Raising a lower bound a few operators at a time: 6 electrons in 5 orbitals of [CH₃CH₂···H···H]⁻ with H1 1.32 Å from C2 and 1.01 Å from H9

The reacting complex [CH₃CH₂···H···H]⁻, with H1 1.32 Å from C2 and 1.01 Å from H9, in a straight line. Bond lengths in Å: C2–H4 1.09. We keep 6 electrons in 5 atom-centred combinations of RHF/6-31G* orbitals, and freeze the other 14. They are 1 = sp(C2→H4), 2 = s(H4), 3 = s(H1), 4 = sp(C2→H1), 5 = s(H9).

Let a_p and b_p remove an up and a down electron from orbital p, and E_pq = a_p†a_q + b_p†b_q. Then H = Σ h_pq E_pq + ½ Σ (pq|rs) (E_pq E_rs − δ_qr E_ps) is defined by these rounded integrals, with h_pq = h_qp and (pq|rs) = (qp|rs) = (rs|pq). Any others are set to zero. That can drop small repulsion integrals, apart from their mean field, which we add to h. With that and the rounding, this H is only a model of the active space. Energies are in millihartree.
h11 = −2106, h22 = −1674, h33 = −1887, h44 = −2110, h55 = −1471, h12 = −407, h13 = −23, h14 = −155, h15 = 7, h23 = −21, h24 = −71, h25 = 1, h34 = −315, h35 = −234, h45 = 24
(11|11) = 791, (11|22) = 489, (11|33) = 351, (11|44) = 611, (11|55) = 205, (22|22) = 798, (22|33) = 252, (22|44) = 366, (22|55) = 171, (33|33) = 862, (33|44) = 455, (33|55) = 418, (44|44) = 709, (44|55) = 243, (55|55) = 648
(12|12) = 14, (13|13) = 4, (14|14) = 62, (24|24) = 7, (34|34) = 12, (35|35) = 10, (45|45) = 3
(11|12) = 2, (11|13) = 11, (11|14) = 30, (11|15) = 3, (11|23) = −4, (11|24) = 8, (11|25) = −2, (11|34) = −23, (11|35) = −10, (11|45) = 13, (22|12) = 21, (22|13) = 8, (22|14) = 24, (22|23) = −6, (22|24) = −16, (22|25) = −3, (22|34) = −7, (22|35) = −3, (22|45) = 4, (33|12) = −7, (33|13) = −14, (33|14) = 22, (33|23) = −5, (33|24) = 15, (33|25) = −2, (33|34) = 10, (33|35) = −18, (33|45) = 5, (44|12) = −20, (44|13) = 2, (44|14) = 29, (44|15) = 3, (44|23) = −3, (44|24) = 21, (44|34) = −5, (44|35) = −15, (44|45) = 13, (55|12) = −2, (55|13) = −8, (55|14) = 9, (55|24) = 6, (55|25) = −4, (55|34) = −4, (55|35) = −9, (55|45) = 21
(12|14) = 6, (12|24) = −3, (13|14) = −5, (14|15) = 2, (14|24) = −4, (14|34) = 4, (34|45) = −3, (35|45) = −2

E₀ is the lowest energy of this finite-basis H for N↑ = 3 up and N↓ = 3 down electrons. Write u_p = a_p†a_p and d_p = b_p†b_p for the occupations. ⟨H⟩ is linear in the moments, the expectation values of normal-ordered products, which make up the reduced density matrices (RDMs). As H is real, we can take the state to be real, so that a product and its adjoint have the same moment. We also average every state over exchanging up and down, so that ⟨d1⟩ = ⟨u1⟩ and so on. Minimizing ⟨H⟩ over all values of the moments that meet a chosen set of necessary conditions is a semidefinite program, and gives a lower bound (the variational 2-RDM method, or bootstrap).

The N-representability conditions that we impose are:
- Sum rules: ⟨(N↑ − 3)X⟩ = ⟨(N↓ − 3)X⟩ = 0, where X is 1, a_p†a_q or b_p†b_q.
- Box bounds: a product of occupations has a moment between 0 and 1, and any other moment is within ±0.5.
- ⟨A†A⟩ ≥ 0 for each single operator A that is a product of one or two creators or annihilators.
- The square O†O has ⟨O†O⟩ ≥ 0 for every real combination O of the operators in a chosen basis, so that their moment matrix ⟨A†B⟩ is positive semidefinite. It has a block for each way of changing N↑ and N↓, up to exchanging them: a†a (with b†b and 1), a†b, aa, ba, a†a†, a†b†, a and a†. Complete blocks give the P (pair), Q (hole pair) and G (particle–hole) conditions.

This H is small enough to diagonalize, so we do that first. To make a trial state, we take the main kets of the exact lowest state, and optimize and round their amplitudes. This trial state, which we don't normalize, gives an upper bound. In its kets, pq creates the singlet pair a_p†b_q† + a_q†b_p†, and pp creates a_p†b_p†.
ψ = 200|12 44 55⟩ + 169|11 44 55⟩ + 167|22 44 55⟩ + 150|12 34 55⟩ + 133|11 34 55⟩ + 130|12 35 44⟩ + 114|22 34 55⟩ + 113|22 35 44⟩ + 106|11 35 44⟩ − 88|12 33 45⟩ − 75|11 33 45⟩ + 71|12 33 55⟩ + 69|11 33 55⟩ − 69|22 33 45⟩ + 55|12 33 44⟩ + 51|22 33 55⟩ + 49|22 33 44⟩ + 44|11 33 44⟩ − 7|11 22 55⟩ + 7|11 25 44⟩ − 7|15 22 44⟩ + 6|11 25 34⟩ + 6|14 23 55⟩ − 5|11 22 35⟩ − 5|15 22 34⟩ + 4|11 25 33⟩ − 4|14 25 33⟩ + 3|11 23 44⟩ − 3|13 22 44⟩ − 3|14 22 35⟩ − 3|14 22 55⟩ − 3|14 33 55⟩ − 3|15 33 44⟩ − 3|24 33 55⟩ − 3|25 33 44⟩ − 2|11 24 33⟩ + 2|13 44 55⟩
Its energy is U ≈ −7092.542, and its correlation energy, counted from the determinant of its most occupied natural orbitals, is 30. The orbitals hold 1.02, 0.98, 0.88, 1.51 and 1.61 electrons. By the gap we mean U minus the lower bound, and by a gain or loss a rise or fall of the lower bound. We also solve with complete blocks beforehand, and use that bound and E₀ to judge our progress and decide when to stop.

We start with these operators in the basis:
Complete blocks: aa, ba
The bound is then −8185.

At each step we look for single operators or small groups that would rule out the current minimizer, and shortlist them, mainly by cheap estimates that use ψ. We try each candidate by solving again, and keep the one that raises the bound most per operator. Those that we show or work through are picked afterwards: the winner, and a sample that favours large gains and violations. Choices are made before rounding, and ties or very near ties are broken arbitrarily. Gains, losses and computed bounds follow from the rounded gaps, so a very small gain or loss shows as zero. Moments, matrix entries, weights and other diagnostics are each rounded from unrounded values, so they can disagree in the last digits, or show as zero when small. Numbers are computed in floating point unless they are called proved. Proved bounds are rounded outwards, and the windows between them come from the printed numbers, as do percentages. By the minimizer we mean the optimal moments, taken near their analytic centre if they aren't unique.

The dual solution is a certificate: it writes ⟨H⟩ as the bound plus nonnegative terms, such as weighted squares. A term's slack is its value in ψ, so the slacks add up to the gap and show where the bound, or ψ, falls short. In a tight certificate, an operator's square can therefore have a large weight only if the operator nearly annihilates ψ. A certificate's split into squares isn't unique, so squares that we quote in different places can come from different splits. If a square averages to −v at the minimizer, forcing it up to zero should raise the bound by about kv²/2, where k is its stiffness. A new operator often gains more than that, since it allows other squares too. One extra solve gives the stiffness of every square: 1/k = gᵀ(∇²Φ)⁻¹g, where g is the gradient of that average with respect to the independent moments, and Φ = −μ Σ log det is the interior-point solver's barrier, summed over the blocks and scalar inequalities, at the central path's point with μ = gap/200.

Step 1. The gap is 1092. We try 12 candidates, and show 6.
Terms with most slack, taking at most one from each block: the square of a4a1 − 0.83 a3a2 − 0.78 a3a1 + 0.77 a4a2 + … with weight 79 has 164; the square of a3†b3† with weight 371 has 106.
The off-diagonal moments that lower the minimizer's energy most, relative to ψ, are ⟨a3†a5⟩ = 0.48 (0.33 in ψ; coefficient −936 in ⟨H⟩, counting every term with this moment), ⟨a1†a4⟩ = 0.23 (0.00 in ψ; coefficient −620 in ⟨H⟩), ⟨a3†a4⟩ = 0.47 (0.36 in ψ; coefficient −1260 in ⟨H⟩) and ⟨a2†a4⟩ = 0.36 (0.00 in ψ; coefficient −284 in ⟨H⟩).
add | lowest eigenvector of the enlarged matrix | eigenvalue −v | eigenvector's square in ψ | k | kv²/2 | gain
a1†b3, a2†b3 | 0.7 a1†b3 + 0.7 a2†b3 | −0.50 | 0.004 | 3600 | 450 | 274
a3†b2, a4†b2, a5†b1 | 0.6 a3†b2 + 0.6 a4†b2 + 0.5 a5†b1 | −0.85 | 0.004 | 720 | 260 | 155
a3†b2, a4†b2, a5†b2 | 0.6 a3†b2 + 0.6 a4†b2 + 0.5 a5†b2 | −0.87 | 0.004 | 660 | 250 | 230
a1†a4†, a2†a3† | 0.8 a1†a4† − 0.6 a2†a3† | −0.22 | 0.007 | 9900 | 240 | 131
a1†b2†, a2†b2† | 0.7 a1†b2† + 0.7 a2†b2† | −0.49 | 0.003 | 2800 | 336 | 248
a2†b1†, a2†b2† | 0.7 a2†b1† + 0.7 a2†b2† | −0.49 | 0.003 | 2800 | 336 | 248
We keep a1†b3 and a2†b3. The operator a2†b3 + a1†b3 puts an electron into the bonding combination of s(H4) and sp(C2→H4), φ2 + φ1 (where φ_p is orbital p), which already holds 0.99 up electrons. So its square averages to only 0.0080 in ψ, against 0.23 for a2†b3 alone. The new certificate has a2†b3 in the square of a1†b3 + 0.82 a2†b3, with weight 460.

Step 2. The gap is 818. We try 29 candidates, and show 8.
Slack in each block or other part of the certificate, leaving out any that rounds to zero: box bounds 68, single operators 232, a†b 5, aa 259, ba 254.
Terms with most slack: the square of a4a1 − 0.89 a5a2 + 0.81 a4a2 − 0.74 a5a1 + … with weight 73 has 229; the square of b5a4 + b4a5 − 0.92 b2a2 − 0.68 b1a1 + … with weight 25 has 86.
(a) The minimizer has ⟨d2a1†a2⟩ = 0.10 (0.24 in ψ; coefficient 84 in ⟨H⟩), ⟨u2d2⟩ = 0.05 (0.20 in ψ), ⟨u2⟩ = 0.524 (0.489 in ψ), ⟨u1⟩ = 0.62, ⟨u1d2⟩ = 0.22 and ⟨a1†a2⟩ = 0.46. For O = a2†b2† + 0.9 a1†b2†,
⟨O†O⟩ = [1 − 2⟨u2⟩ + ⟨u2d2⟩] + 0.81[1 − ⟨u1⟩ − ⟨u2⟩ + ⟨u1d2⟩] + 1.8[⟨d2a1†a2⟩ − ⟨a1†a2⟩] = 0.00 + 0.06 − 0.65 = −0.59, against 0.001 in ψ.
Adding a1†b2† and a2†b2† would give the enlarged matrix the lowest eigenvalue −0.32, whose eigenvector's square has stiffness 2900, which suggests a gain of 148. They gain 88.
(b) The minimizer has ⟨a1†b5†b3a4⟩ = 0.5 (0.00 in ψ; coefficient 0 in ⟨H⟩), ⟨a2†b5†b3a4⟩ = 0.48 (0.00 in ψ; coefficient 0 in ⟨H⟩), ⟨u3⟩ = 0.60, ⟨u5⟩ = 0.57, ⟨u1d3⟩ = 0.46, ⟨u2d3⟩ = 0.40, ⟨u4d5⟩ = 0.33 and ⟨d3a1†a2⟩ = 0.17. For O = a4†b5 + 0.9 a1†b3 + 0.8 a2†b3,
⟨O†O⟩ = [⟨u5⟩ − ⟨u4d5⟩] + 0.81[⟨u3⟩ − ⟨u1d3⟩] + 0.64[⟨u3⟩ − ⟨u2d3⟩] − 1.8⟨a1†b5†b3a4⟩ − 1.6⟨a2†b5†b3a4⟩ − 1.44⟨d3a1†a2⟩ = 0.24 + 0.11 + 0.13 − 0.90 − 0.77 − 0.24 = −1.43, against 0.20 in ψ.
Adding a4†b5 would give eigenvalue −0.58 and stiffness 360, so we expect 61. It gains 60.
(c) The minimizer has ⟨d5a1†a4⟩ = 0.43 (0.00 in ψ; coefficient 36 in ⟨H⟩), ⟨d5a2†a4⟩ = 0.38 (0.00 in ψ; coefficient 24 in ⟨H⟩), ⟨u1d5⟩ = 0.57, ⟨u2d5⟩ = 0.49 and ⟨d5a1†a2⟩ = 0.5. For O = a1†b5 + 0.9 a2†b5 + 0.8 a4†b5,
⟨O†O⟩ = [⟨u5⟩ − ⟨u1d5⟩] + 0.81[⟨u5⟩ − ⟨u2d5⟩] + 0.64[⟨u5⟩ − ⟨u4d5⟩] − 1.8⟨d5a1†a2⟩ − 1.6⟨d5a1†a4⟩ − 1.44⟨d5a2†a4⟩ = 0.00 + 0.06 + 0.15 − 0.90 − 0.69 − 0.55 = −1.93, against 0.14 in ψ.
Adding a1†b5, a2†b5 and a4†b5 would give eigenvalue −1.1 and stiffness 360, so we expect 218. They gain 256, and separately they gain 38, 9 and 60.
Gains from other candidates: a4†b3 → 27; a5†b2 → 3; a1†a4† and a2†a3† → 75; a1†a4†, a2†a3† and a2†a5† → 130; a3†a4† and a3†a5† → 148.
We keep a1†b5, a2†b5 and a4†b5. The operator a2†b5 + a1†b5 puts an electron into the bonding combination of s(H4) and sp(C2→H4), φ2 + φ1, which already holds 0.99 up electrons. So its square averages to only 0.014 in ψ, against 0.41 for a2†b5 alone. The new certificate has a2†b5 in the square of a1†b5 + 0.78 a2†b5 + 0.21 a4†b5 − 0.08 a2†b3 + …, with weight 254.

Step 3. The gap is 562. We try 26 candidates, and show 11.
Slack by part: single operators 125, a†b 15, aa 234, ba 188.
Terms with most slack: the square of a4a1 − 0.96 a5a2 − 0.75 a5a1 + 0.72 a4a2 + … with weight 69 has 207; the square of b2a2 − 0.58 b4a1 − 0.58 b1a4 + 0.34 b1a1 + … with weight 86 has 80; the square of a3†b3† with weight 185 has 53.
(a) The minimizer has ⟨a4†a5⟩ = 0.16 (−0.21 in ψ; coefficient 96 in ⟨H⟩), ⟨u3⟩ = 0.62 (0.44 in ψ), ⟨u4⟩ = 0.66, ⟨u5⟩ = 0.57, ⟨u3u4⟩ = 0.28, ⟨u3u5⟩ = 0.19 and ⟨u3a4†a5⟩ = −0.21. For O = a3†a4† + a3†a5†,
⟨O†O⟩ = [1 − ⟨u3⟩ − ⟨u4⟩ + ⟨u3u4⟩] + [1 − ⟨u3⟩ − ⟨u5⟩ + ⟨u3u5⟩] + 2[⟨u3a4†a5⟩ − ⟨a4†a5⟩] = 0.00 + 0.00 − 0.74 = −0.74, against 0.001 in ψ.
Adding a3†a4† and a3†a5† would give eigenvalue −0.37 and stiffness 3200, so we expect 219. They gain 135.
(b) The minimizer has ⟨a1†b2†b5a4⟩ = 0.13 (0.00 in ψ; coefficient 0 in ⟨H⟩), ⟨u2d4⟩ = 0.51 (0.38 in ψ), ⟨u2⟩ = 0.56, ⟨u1d5⟩ = 0.39, ⟨u2d5⟩ = 0.27, ⟨d5a1†a2⟩ = 0.23 and ⟨a2†b2†b5a4⟩ = 0.07. For O = a1†b5 + a4†b2 + 0.7 a2†b5,
⟨O†O⟩ = [⟨u5⟩ − ⟨u1d5⟩] + [⟨u2⟩ − ⟨u2d4⟩] + 0.49[⟨u5⟩ − ⟨u2d5⟩] − 2⟨a1†b2†b5a4⟩ − 1.4⟨d5a1†a2⟩ − 1.4⟨a2†b2†b5a4⟩ = 0.18 + 0.05 + 0.15 − 0.26 − 0.32 − 0.10 = −0.30, against 0.15 in ψ.
Adding a4†b2 would give eigenvalue −0.15 and stiffness 420, so we expect 5. It gains 6.
Gains from other candidates: a3†a2 and a4†a2 → 43; a2†b2 → 5; a3†b1 → 1; a3†b3 → 22; a3†b5 → 30; a4†b4 → 8; a5†b2 → 1; a5†b5 → 1; a3†, a4† and a5† → 140.
We keep a3†a4† and a3†a5†. The new certificate has a3†a5† in the square of a3†a5† + 0.62 a3†a4†, with weight 472.

Step 4. The gap is 427. We try 31 candidates, and show 11.
(a) The minimizer has ⟨u5⟩ = 0.56 (0.80 in ψ), ⟨a1†b1†b5a3⟩ = 0.17 (0.00 in ψ; coefficient 0 in ⟨H⟩), ⟨a1†b2†b3a5⟩ = 0.18 (0.00 in ψ; coefficient 0 in ⟨H⟩), ⟨u1⟩ = 0.59, ⟨u1d3⟩ = 0.44, ⟨u1d5⟩ = 0.37, ⟨u2d5⟩ = 0.22 and ⟨d5a1†a2⟩ = 0.26. For O = a1†b5 + a3†b1 + 0.8 a2†b5,
⟨O†O⟩ = [⟨u5⟩ − ⟨u1d5⟩] + [⟨u1⟩ − ⟨u1d3⟩] + 0.64[⟨u5⟩ − ⟨u2d5⟩] − 2⟨a1†b1†b5a3⟩ − 1.6⟨d5a1†a2⟩ − 1.6⟨a1†b2†b3a5⟩ = 0.19 + 0.15 + 0.22 − 0.34 − 0.42 − 0.29 = −0.49, against 0.31 in ψ.
Adding a3†b1 would give eigenvalue −0.28 and stiffness 180, so we expect 7. It gains 10.
(b) The minimizer has ⟨d5a3†a4⟩ = 0.42 (0.28 in ψ; coefficient −16 in ⟨H⟩), ⟨u3d5⟩ = 0.42 and ⟨u4d5⟩ = 0.55. For O = a4†b5 + 0.9 a3†b5,
⟨O†O⟩ = [⟨u5⟩ − ⟨u4d5⟩] + 0.81[⟨u5⟩ − ⟨u3d5⟩] − 1.8⟨d5a3†a4⟩ = 0.01 + 0.11 − 0.76 = −0.64, against 0.035 in ψ.
Adding a3†b5 would give eigenvalue −0.43 and stiffness 770, so we expect 71. It gains 52.
(c) The minimizer has ⟨u5a1†a4⟩ = 0.40 (0.00 in ψ; coefficient 36 in ⟨H⟩), ⟨u1u5⟩ = 0.42 and ⟨u4u5⟩ = 0.44. For O = b1†b5 + b4†b5,
⟨O†O⟩ = [⟨u5⟩ − ⟨u1u5⟩] + [⟨u5⟩ − ⟨u4u5⟩] − 2⟨u5a1†a4⟩ = 0.14 + 0.12 − 0.80 = −0.54, against 0.64 in ψ.
Adding b1†b5 and b4†b5 would give eigenvalue −0.26 and stiffness 1200, so we expect 41. They gain 31.
Gains from other candidates: a3†b3 → 24; a3†b4 → 12; a4†b2 → 15; a5†b5 → 8; a1†a2† → 3; a1†a3† → 30; a3†b3† and a3†b4† → 35; a3†b3† and a4†b3† → 35.
We keep a3†b5, which moves an electron from s(H9) to s(H1) and flips its spin. The operator a3†b5 + 1.5 a4†b5 puts an electron into the bonding combination of s(H1) and sp(C2→H1), φ3 + 1.5φ4, which already holds 0.99 up electrons. So its square averages to only 0.016 in ψ, against 0.44 for a3†b5 alone. The new certificate has a3†b5 in the square of a4†b5 + 0.55 a3†b5 + 0.47 a1†b5 + 0.27 a2†b5 + …, with weight 114.

Step 5. The gap is 375. We try 30 candidates, and show 11.
Terms with most slack: the square of b2a2 − 0.43 b4a1 − 0.43 b1a4 + 0.26 b1a1 + … with weight 117 has 82; the square of a5a1 − 0.48 a5a4 − 0.47 a5a3 − 0.32 a3a2 + … with weight 74 has 49; the square of a3†b3† with weight 111 has 32.
(a) The minimizer has ⟨u5a1†a4⟩ = 0.44 (0.00 in ψ; coefficient 36 in ⟨H⟩), ⟨u5⟩ = 0.66 (0.80 in ψ), ⟨u5a1†a3⟩ = 0.27 (0.00 in ψ; coefficient −32 in ⟨H⟩), ⟨u1u5⟩ = 0.44, ⟨u3u5⟩ = 0.20, ⟨u4u5⟩ = 0.46 and ⟨u5a3†a4⟩ = 0.27. For O = a1†a5 + a4†a5 + 0.6 a3†a5,
⟨O†O⟩ = [⟨u5⟩ − ⟨u1u5⟩] + [⟨u5⟩ − ⟨u4u5⟩] + 0.36[⟨u5⟩ − ⟨u3u5⟩] − 2⟨u5a1†a4⟩ − 1.2⟨u5a1†a3⟩ − 1.2⟨u5a3†a4⟩ = 0.22 + 0.20 + 0.17 − 0.88 − 0.32 − 0.32 = −0.93, against 0.40 in ψ.
Adding a1†a5, a3†a5 and a4†a5 would give eigenvalue −0.39 and stiffness 1200, so we expect 91. They gain 43.
(b) The minimizer has ⟨a1†b2†b5a4⟩ = 0.29 (0.00 in ψ; coefficient 0 in ⟨H⟩), ⟨u2⟩ = 0.56, ⟨u1d5⟩ = 0.49 and ⟨u2d4⟩ = 0.50. For O = a4†b2 + 0.8 a1†b5,
⟨O†O⟩ = [⟨u2⟩ − ⟨u2d4⟩] + 0.64[⟨u5⟩ − ⟨u1d5⟩] − 1.6⟨a1†b2†b5a4⟩ = 0.06 + 0.11 − 0.46 = −0.29, against 0.36 in ψ.
Adding a4†b2 would give eigenvalue −0.38 and stiffness 120, so we expect 9. It gains 7.
(c) The minimizer has ⟨u5a1†a4⟩ = 0.44 (0.00 in ψ; coefficient 36 in ⟨H⟩) and ⟨a1†a5†a4a3⟩ = −0.24 (0.00 in ψ; coefficient 0 in ⟨H⟩). For A = a3†a4†, B = a1†a5† and C = a4†a5†,
⟨A†A⟩ = 1 − ⟨u3⟩ − ⟨u4⟩ + ⟨u3u4⟩ = 0
⟨A†B⟩ = ⟨a1†a5†a4a3⟩ = −0.24, ⟨B†B⟩ = 1 − ⟨u1⟩ − ⟨u5⟩ + ⟨u1u5⟩ = 0.21
⟨A†C⟩ = ⟨a3†a5⟩ − ⟨u4a3†a5⟩ = 0.06, ⟨B†C⟩ = −⟨a1†a4⟩ + ⟨u5a1†a4⟩ = 0.27, ⟨C†C⟩ = 1 − ⟨u4⟩ − ⟨u5⟩ + ⟨u4u5⟩ = 0.13
So O = A + 0.9B − 0.8C has ⟨O†O⟩ = −0.66, against 0.086 in ψ.
Adding a1†a5† and a4†a5† would give eigenvalue −0.33 and stiffness 1300, so we expect 71. They gain 62, and separately they gain 22 and 24.
Gains from other candidates: a1†a5 and a4†a5 → 19; a1†b4 → 13; a3†b2 → 6; a4†b3 → 4; a5†b5 → 7; a1†a2†, a2†a3† and a2†a4† → 50; a1†a5† → 22; a4†a5† → 24.
We keep a1†a5† and a4†a5†.

Step 6. The gap is 313. We try 30 candidates, and show 4.
Slack by part: single operators 108, a†b 20, aa 15, ba 169, a†a† 1.
Off the diagonal, the energy is lowered most by ⟨a1†a4⟩ = 0.18 (0.00 in ψ; coefficient −620 in ⟨H⟩), ⟨a1†b1†b4a4⟩ = −0.20 (0.00 in ψ; coefficient 124 in ⟨H⟩), ⟨a3†a5⟩ = 0.350 (0.327 in ψ; coefficient −936 in ⟨H⟩) and ⟨a2†a3⟩ = 0.22 (0.01 in ψ; coefficient −84 in ⟨H⟩).
Gains from some candidates: a2†b4 → 14; a4†b2 → 7; a5†b5 → 4; a3†b3† and a3†b5† → 22.
A larger group can help where its members can't. So when progress is slow, we may also add many of a block's operators at once, and repeatedly drop those that the certificate needs least. Of the groups along the way that are small enough for one step (never over 14) and keep over 15% of the gain that the pruning starts with, we take the one that gains most per operator. Blocks that are hardly violated or lack fewer than four operators are left out. A dash means that the operators added gain too little to be worth pruning, or that pruning left no such group.
block | lowest eigenvalue if complete | missing operators | gain from all | group left by pruning | its gain | per operator
a†a | −2.1 | 51 | 305 | 1, u1, a1†a2, a1†a4, u2, u4, d1, b1†b4, b2†b1, d2, b2†b4, d3, b4†b3, d4 | 180 | 13
a†b | −1.4 | 19 | 227 | a1†b4, a2†b1, a2†b4, a3†b1, a3†b2, a3†b4, a4†b2, a4†b3, a5†b4 | 150 | 17
a†a† | −0.42 | 6 | 43 | a1†a3†, a1†a4† | 30 | 15
a†b† | −1.2 | 25 | 256 | a1†b1†, a1†b2†, a1†b4†, a2†b2†, a3†b1†, a3†b2†, a3†b3†, a3†b4†, a3†b5†, a4†b1†, a4†b2†, a4†b4†, a5†b5† | 242 | 19
a† | −0.37 | 5 | 15 | – | – | –
We keep a1†b1†, a1†b2†, a1†b4†, a2†b2†, a3†b1†, a3†b2†, a3†b3†, a3†b4†, a3†b5†, a4†b1†, a4†b2†, a4†b4† and a5†b5†.

Step 7. The gap is 70.5. We try 32 candidates, and show 7.
Off the diagonal, the energy is lowered most by ⟨u3a2†a4⟩ = −0.07 (−0.01 in ψ; coefficient 60 in ⟨H⟩), ⟨u2a1†a4⟩ = −0.03 (0.00 in ψ; coefficient 108 in ⟨H⟩), ⟨a2†a3⟩ = 0.05 (0.01 in ψ; coefficient −84 in ⟨H⟩) and ⟨u3a1†a4⟩ = −0.026 (0.001 in ψ; coefficient 88 in ⟨H⟩).
add | eigenvector | −v | in ψ | k | kv²/2 | gain
b3†b1, b5†b1 | 0.9 b5†b1 + 0.5 b3†b1 | −0.094 | 0.0021 | 1800 | 8.0 | 11.6
b3†b2, b4†b2 | 0.9 b4†b2 + 0.5 b3†b2 | −0.087 | 0.0055 | 2200 | 8.3 | 11.9
a2†a4† | 0.8 a4†a5† − 0.4 a1†a5† − 0.3 a2†a4† + 0.1 a3†a5† + … | −0.018 | 0.0018 | 1100 | 0.2 | 0.3
a2†a5† | 0.7 a2†a5† − 0.4 a4†a5† + 0.4 a3†a5† + 0.3 a1†a5† + … | −0.10 | 0.014 | 1600 | 8.0 | 10.3
a1†b5† | 0.6 a1†b5† + 0.5 a3†b1† + 0.4 a3†b2† − 0.3 a1†b4† + … | −0.24 | 0.015 | 41 | 1.2 | 2.0
a2†b5† | 0.7 a2†b5† + 0.5 a3†b1† + 0.4 a3†b2† + 0.3 a1†b4† + … | −0.21 | 0.018 | 61 | 1.3 | 2.8
a5†b2† | 0.7 a5†b2† − 0.5 a3†b5† + 0.3 a3†b2† − 0.3 a1†b1† + … | −0.13 | 0.003 | 290 | 2.5 | 1.9
We keep a2†a5†, which puts a pair into s(H4) and s(H9). The operator a2†a5† + a1†a5† puts an electron into the bonding combination of s(H4) and sp(C2→H4), φ2 + φ1, which already holds 0.99 up electrons. So its square averages to only 0.0031 in ψ, against 0.10 for a2†a5† alone. The new certificate has a2†a5† in the square of a2†a5† + 0.55 a1†a5† + 0.24 a3†a5† − 0.15 a4†a5† + …, with weight 171, and its cross terms with a2†a5† supply all of the coefficient −84 of ⟨a2†a3⟩ in ⟨H⟩.

Step 8. The gap is 60.2. We try 31 candidates, and show 6.
Terms with most slack: the square of a1†a4† with weight 92 has 11; the square of a4a1 − 0.51 a3a1 − 0.51 a4a2 + 0.29 a3a2 + … with weight 111 has 6; the square of b3a3 + 0.55 b2a2 + 0.47 b1a1 − 0.38 b4a3 + … with weight 209 has 5.
add | eigenvector | −v | in ψ | k | kv²/2 | gain
b4†b1, b4†b2 | 0.9 b4†b2 − 0.4 b4†b1 | −0.045 | 0.033 | 11000 | 11 | 7.2
a1†b2, a5†b5 | 0.6 a5†b5 − 0.6 a1†b2 + 0.4 a3†b5 + 0.1 a2†b3 + … | −0.33 | 0.076 | 18 | 1.0 | 2.1
a2†a3† | 0.8 a2†a5† + 0.6 a2†a3† + 0.2 a4†a5† − 0.1 a3†a4† + … | −0.11 | 0.005 | 2200 | 13 | 14.7
a1†b5† | 0.6 a1†b5† + 0.5 a3†b1† + 0.5 a3†b2† − 0.2 a1†b4† + … | −0.29 | 0.018 | 29 | 1.2 | 1.3
a1†b5†, a2†b5†, a5†b2† | 0.5 a1†b5† + 0.5 a5†b2† + 0.5 a2†b5† + 0.4 a3†b2† + … | −0.60 | 0.005 | 7.3 | 1.3 | 3.5
a2†b5† | 0.7 a2†b5† + 0.5 a3†b1† + 0.5 a3†b2† + 0.2 a1†b4† + … | −0.25 | 0.022 | 39 | 1.2 | 1.6
We keep a2†a3†, which puts a pair into s(H4) and s(H1). The operator a2†a3† + 1.7 a2†a5† puts an electron into the bonding combination of s(H1) and s(H9), φ3 + 1.7φ5, which already holds 1.00 up electrons. So its square averages to only 0.0061 in ψ, against 0.29 for a2†a3† alone. The new certificate has a2†a3† in the square of a2†a5† + 0.72 a2†a3† − 0.47 a3†a4† − 0.26 a1†a5† + …, with weight 115, and its cross terms with a2†a3† supply −165 of the coefficient −936 of ⟨a3†a5⟩ in ⟨H⟩.

Step 9. The gap is 45.5. We try 30 candidates, and show 10.
Off the diagonal, the energy is lowered most by ⟨d5a4†a5⟩ = −0.213 (−0.180 in ψ; coefficient 84 in ⟨H⟩), ⟨a1†a4⟩ = 0.002 (−0.001 in ψ; coefficient −620 in ⟨H⟩), ⟨d1a3†a4⟩ = 0.210 (0.191 in ψ; coefficient −92 in ⟨H⟩) and ⟨u1a4†a5⟩ = −0.15 (−0.11 in ψ; coefficient 44 in ⟨H⟩).
add | eigenvector | −v | in ψ | k | kv²/2 | gain
a1†b2, a2†b1 | 0.5 a1†b2 + 0.5 a2†b1 − 0.5 a3†b5 − 0.4 a4†b5 + … | −0.24 | 0.035 | 35 | 1.0 | 1.7
a1†b2, a2†b1, a5†b3 | 0.5 a1†b2 + 0.5 a2†b1 − 0.5 a5†b3 − 0.4 a3†b5 + … | −0.40 | 0.032 | 14 | 1.1 | 1.7
a4†b1 | 0.8 a4†b5 + 0.5 a3†b5 − 0.4 a4†b1 + 0.1 a1†b5 + … | −0.015 | 0.021 | 650 | 0.1 | 0.1
a1†a4† | 0.6 a1†a4† + 0.5 a3†a5† + 0.4 a4†a5† + 0.3 a2†a5† + … | −0.064 | 0.0064 | 470 | 1.0 | 2.2
a1†b3† | 0.6 a3†b1† + 0.5 a3†b2† + 0.5 a1†b3† + 0.4 a1†b4† + … | −0.10 | 0.021 | 130 | 0.7 | 0.9
a1†b5† | 0.6 a1†b5† + 0.5 a3†b1† + 0.5 a3†b2† − 0.1 a1†b4† + … | −0.29 | 0.025 | 24 | 1.0 | 1.2
a2†b1† | 0.6 a2†b1† − 0.5 a1†b2† − 0.5 a4†b2† − 0.2 a3†b2† + … | −0.018 | 0.0020 | 3300 | 0.5 | 1.4
a2†b3† | 0.6 a3†b1† + 0.5 a3†b2† + 0.5 a2†b3† − 0.4 a1†b4† + … | −0.11 | 0.024 | 100 | 0.6 | 1.2
a2†b5† | 0.7 a2†b5† + 0.5 a3†b1† + 0.5 a3†b2† + 0.1 a1†b4† + … | −0.28 | 0.032 | 28 | 1.1 | 1.5
a4†b5† | 0.7 a4†b5† + 0.4 a4†b1† + 0.3 a4†b2† − 0.3 a3†b3† + … | −0.12 | 0.001 | 250 | 1.8 | 2.9
We keep a4†b5†, which puts a pair into sp(C2→H1) and s(H9).

Step 10. The gap is 42.6. We try 30 candidates, and show 13.
Terms with most slack: the square of a5a2 − 0.93 a3a2 − 0.72 a5a1 − 0.58 a4a1 + … with weight 109 has 7; the square of b3a3 − 0.37 b4a3 − 0.37 b3a4 − 0.3 b5a3 + … with weight 310 has 5.
(a) The minimizer has ⟨u4a1†a5⟩ = 0.03 (−0.01 in ψ; coefficient 12 in ⟨H⟩) and ⟨u1u4⟩ = 0.32 (0.38 in ψ). For A = a1†a4†, B = a4†a5† and C = a2†a5†,
⟨A†A⟩ = 1 − ⟨u1⟩ − ⟨u4⟩ + ⟨u1u4⟩ = 0.06
⟨A†B⟩ = ⟨a1†a5⟩ − ⟨u4a1†a5⟩ = −0.042, ⟨B†B⟩ = 1 − ⟨u4⟩ − ⟨u5⟩ + ⟨u4u5⟩ = 0.01
⟨A†C⟩ = ⟨a1†a4†a5a2⟩ = −0.079, ⟨B†C⟩ = −⟨a2†a4⟩ + ⟨u5a2†a4⟩ = −0.003, ⟨C†C⟩ = 1 − ⟨u2⟩ − ⟨u5⟩ + ⟨u2u5⟩ = 0.07
So O = A + 0.9B + 0.8C has ⟨O†O⟩ = −0.093, against 0.015 in ψ.
Adding a1†a4† would give eigenvalue −0.058 and stiffness 530, so we expect 0.9. It gains 2.1.
(b) The minimizer has ⟨a1†b5†b2a3⟩ = −0.24 (0.00 in ψ; coefficient 0 in ⟨H⟩) and ⟨a1†b3†b1a5⟩ = −0.24 (0.00 in ψ; coefficient 0 in ⟨H⟩). For A = a1†b5†, B = a3†b1† and C = a3†b2†,
⟨A†A⟩ = 1 − ⟨u1⟩ − ⟨u5⟩ + ⟨u1d5⟩ = 0.13
⟨A†B⟩ = ⟨a1†b3†b1a5⟩ = −0.24, ⟨B†B⟩ = 1 − ⟨u1⟩ − ⟨u3⟩ + ⟨u1d3⟩ = 0.27
⟨A†C⟩ = ⟨a1†b5†b2a3⟩ = −0.24, ⟨B†C⟩ = −⟨a1†a2⟩ + ⟨d3a1†a2⟩ = −0.26, ⟨C†C⟩ = 1 − ⟨u2⟩ − ⟨u3⟩ + ⟨u2d3⟩ = 0.26
So O = A + 0.9B + 0.9C has ⟨O†O⟩ = −0.73, against 0.10 in ψ.
Adding a1†b5† would give eigenvalue −0.30 and stiffness 24, so we expect 1.1. It gains 1.1.
Gains from other candidates: a3†a1, a5†a1 and b5†b1 → 0.6; a1†b2 and a5†b5 → 1.1; a2†b1 → 0.2; a2†b2 → 0.0; a2†b4 → 0.1; a4†b3 → 0.1; a1†a3† → 2.0; a2†b1† → 1.7; a2†b4† → 0.8; a2†b5† → 1.1; a5†b3† → 1.4.
We keep a1†a4†, which puts a pair into sp(C2→H4) and sp(C2→H1). The new certificate has a1†a4† in the square of a1†a4† − 0.66 a2†a3† + 0.37 a1†a5† + 0.27 a3†a4† + …, with weight 94, and its cross terms with a1†a4† supply −52 of the coefficient −92 of ⟨a1†a3⟩ in ⟨H⟩.

Step 11. The gap is 40.5. We try 30 candidates, and show 5.
Gains from some candidates: a1†a3† → 1.6; a1†b5† → 1.1; a2†b1† → 1.4; a2†b5† → 1.1; a5†b3† → 1.4.
We again try pruning whole blocks.
block | lowest eigenvalue if complete | missing operators | gain from all | group left by pruning | its gain | per operator
a†a | −0.90 | 51 | 36.4 | 1, a1†a2, a4†a3, u4, a4†a5, d1, b1†b2, d4 | 11.5 | 1.4
a†b | −0.91 | 19 | 13.9 | a3†b4, a4†b3, a5†b4 | 4.3 | 1.4
a†b† | −0.90 | 11 | 8.2 | a1†b5†, a2†b5† | 3.2 | 1.6
a† | −0.0050 | 5 | 0.1 | – | – | –
We keep a1†b5† and a2†b5†.

Step 12. The gap is 37.3. We try 31 candidates.
Slack by part: single operators 0.1, a†b 0.4, aa 9.9, ba 9.5, a†a† 1.8, a†b† 15.6.
As a check, we then solve for each operator not yet in block a†b, with these gains: a1†b1 → 0.0; a1†b2 → 0.0; a1†b4 → 0.0; a2†b1 → 0.0; a2†b2 → 0.0; a2†b4 → 0.0; a3†b1 → 0.0; a3†b2 → 0.0; a3†b3 → 0.0; a3†b4 → 0.0; a4†b1 → 0.0; a4†b2 → 0.0; a4†b3 → 0.0; a4†b4 → 0.0; a5†b1 → 0.0; a5†b2 → 0.0; a5†b3 → 0.0; a5†b4 → 0.0; a5†b5 → 1.0.
And for each not yet in block a†a†: a1†a2† → 0.6; a1†a3† → 0.9; a2†a4† → 0.7.
And for each not yet in block a†b†: a1†b3† → 0.6; a2†b1† → 0.7; a2†b3† → 1.8; a2†b4† → 1.1; a4†b3† → 1.3; a5†b1† → 0.9; a5†b2† → 0.9; a5†b3† → 2.9; a5†b4† → 0.9.
The best of these is also the best of our candidates. We keep a5†b3†, which puts a pair into s(H1) and s(H9). To see why a5†b3† and a3†b3† go together, note that a5†b3†|12 35 44⟩ = −a3†b3†|12 44 55⟩. These kets have amplitudes 130 and 200 in ψ, so they cancel in a5†b3† + 0.65 a3†b3†. Its square averages to 0.0005 in ψ, against 0.12 for a5†b3† alone. The new certificate has a5†b3† in the square of a5†b3† − 0.77 a5†b5† + 0.46 a4†b4† + 0.35 a3†b3† + …, with weight 253.

Step 13. The gap is 34.4. We try 31 candidates, and show 6.
Gains from some candidates: a1†b2 and a2†b2 → 2.0; a1†a3† → 1.1; a1†b3† → 0.9; a2†b3† → 1.0; a2†b4† → 0.6; a4†b3† → 1.2.
We again try pruning whole blocks.
block | lowest eigenvalue if complete | missing operators | gain from all | group left by pruning | its gain | per operator
a†a | −0.12 | 51 | 30.4 | 1, u1, a4†a3, u4, a4†a5, d1, b1†b2, b2†b1, b3†b4 | 15.3 | 1.7
a†b | −0.041 | 19 | 8.2 | a3†b4, a4†b3, a5†b4 | 3.2 | 1.1
a†b† | −0.072 | 8 | 2.1 | – | – | –
We keep the constant, u1, a4†a3, u4, a4†a5, d1, b1†b2, b2†b1 and b3†b4.

With 39 operators added, the bound is −7111.68 and the gap is 19.14. We stop here to keep the program small.

To judge what completing one block would gain, we can add up kv²/2 over the negative eigenvectors that it would have at the last minimizer:
block | lowest eigenvalue | Σ kv²/2 | gain
a†a | −0.10 | 8.8 | 15.14
a†b | −0.071 | 5.0 | 7.72
a†a† | −0.059 | 2.2 | 3.64
a†b† | −0.090 | 3.9 | 2.98
Completing every block, which gives all of P, Q and G, would leave a gap of 1.493. Adding the T1 and T2 conditions as well, ⟨O†O + OO†⟩ ≥ 0 for every cubic O, would leave 0.266.

To see which of the first 12 choices still matter, we take each out of the final basis in turn:
operators | gain when added | loss if removed now
a1†b3, a2†b3 | 274 | 0.00
a1†b5, a2†b5, a4†b5 | 256 | 0.00
a3†a4†, a3†a5† | 135 | 4.69
a3†b5 | 52 | 0.00
a1†a5†, a4†a5† | 62 | 9.21
a1†b1†, a1†b2†, a1†b4†, a2†b2†, a3†b1†, a3†b2†, a3†b3†, a3†b4†, a3†b5†, a4†b1†, a4†b2†, a4†b4†, a5†b5† | 242 | 231.8
a2†a5† | 10.3 | 16.7
a2†a3† | 14.7 | 9.21
a4†b5† | 2.9 | 4.11
a1†a4† | 2.1 | 2.03
a1†b5†, a2†b5† | 3.2 | 3.42
a5†b3† | 2.9 | 1.82

A cheaper search takes the candidate with the highest score per operator at each step, without trying the others. Let −v be the lowest eigenvalue that the candidate's block would have at the minimizer, and s the average in ψ of that eigenvector's square. From the same start, each score picks up to 23 operators, and stops sooner if it finds no candidate that fits. These are its picks, and the gap after each:
By the violation v: a3†b2, a4†b2 and a5†b2 → 862; a5†b4 → 835; a3†b1 → 748; a1†b4 → 722; a5†b1 → 668; a3†b4 → 603; a4†b4 → 571; a5†b5 → 556; a1†b1 → 534; a2†b4 → 494; a4†b1 → 440; a2†b1 → 419; a3†b3 → 402; a2†b2 → 377; a1†b5 and a2†b5 → 288.0; a4†b5 → 224.7; a3†b5 → 176.3; a1†b3 and a2†b3 → 113.1; a1†b2 → 108.4.
By the relative violation v/(v + s): a3†a5† and a4†a5† → 957; a1†a2† → 946; a3†a4† → 874; a1†a5† → 787; a2†a5† → 750; a1†a4† → 715; a1†a3† → 710; a2†a4† → 704; a4†b5† and a5†b4† → 703; a3†b5† → 675; a4†b3† → 646; a3†b3† → 338; a4†b4† → 321; a3†b4† → 313; a5†b5† → 242.0; a5†b3† → 241.9; a2†a3† → 225.3; a1†b5† → 198.7; a2†b4† → 189.9; a1†b3† → 183.6; a1†b4† → 170.9.
By their product v²/(v + s): a3†b2, a4†b2 and a5†b2 → 862; a5†b4 → 835; a3†b1 → 748; a5†b1 → 694; a3†b4 → 622; a4†b4 → 584; a5†b5 → 574; a1†b1 → 553; a2†b1 → 527; a1†b3 and a2†b3 → 410; a3†b3 → 388; a4†b1 → 352; a1†b4 and a2†b4 → 282.0; a4†b3 → 202.3; a1†b5 and a2†b5 → 134.0; a3†b5 and a4†b5 → 105.5; a1†b2 → 99.4.
The search above, which also added many operators at once and pruned them, left 70.5 after 23 operators.

The sum-of-squares certificate for the conditions that we chose, rounded to rational numbers and verified in exact arithmetic, proves E₀ ≥ −7111.69. These are some of its main squares:
weight | operator | slack
786 | d1 + 0.54 b2†b1 − 0.41 b1†b2 − 0.77 + … | 1.8
424 | a3†b4† + 0.6 a3†b3† − 0.2 a5†b3† − 0.12 a3†b5† + … | 0.7
363 | a2†b2† + 0.78 a1†b2† − 0.12 a3†b1† + 0.07 a2†b5† + … | 0.6
343 | b3a3 − 0.41 b5a3 − 0.41 b3a5 − 0.31 b4a3 + … | 1.7
274 | a5†b3† + 0.65 a3†b3† + 0.14 a4†b5† + 0.08 a1†b1† + … | 0.3
120 | a4a3 + 0.91 a5a4 − 0.47 a5a3 − 0.23 a5a1 + … | 1.2
Note that a3†b4†|12 34 55⟩ = −a3†b3†|12 44 55⟩. These kets have amplitudes 150 and 200 in ψ, so they cancel in a3†b4† + 0.75 a3†b3†. Its square averages to 0.0007 in ψ, against 0.15 for a3†b4† alone.

With the trial state, we have proved −7111.69 ≤ E₀ ≤ −7092.54, a window of 19.15, or 64% of ψ's correlation energy. Our earlier diagonalization gave E₀ ≈ −7092.81, so the lower bound is off by 18.88 and the upper by 0.27.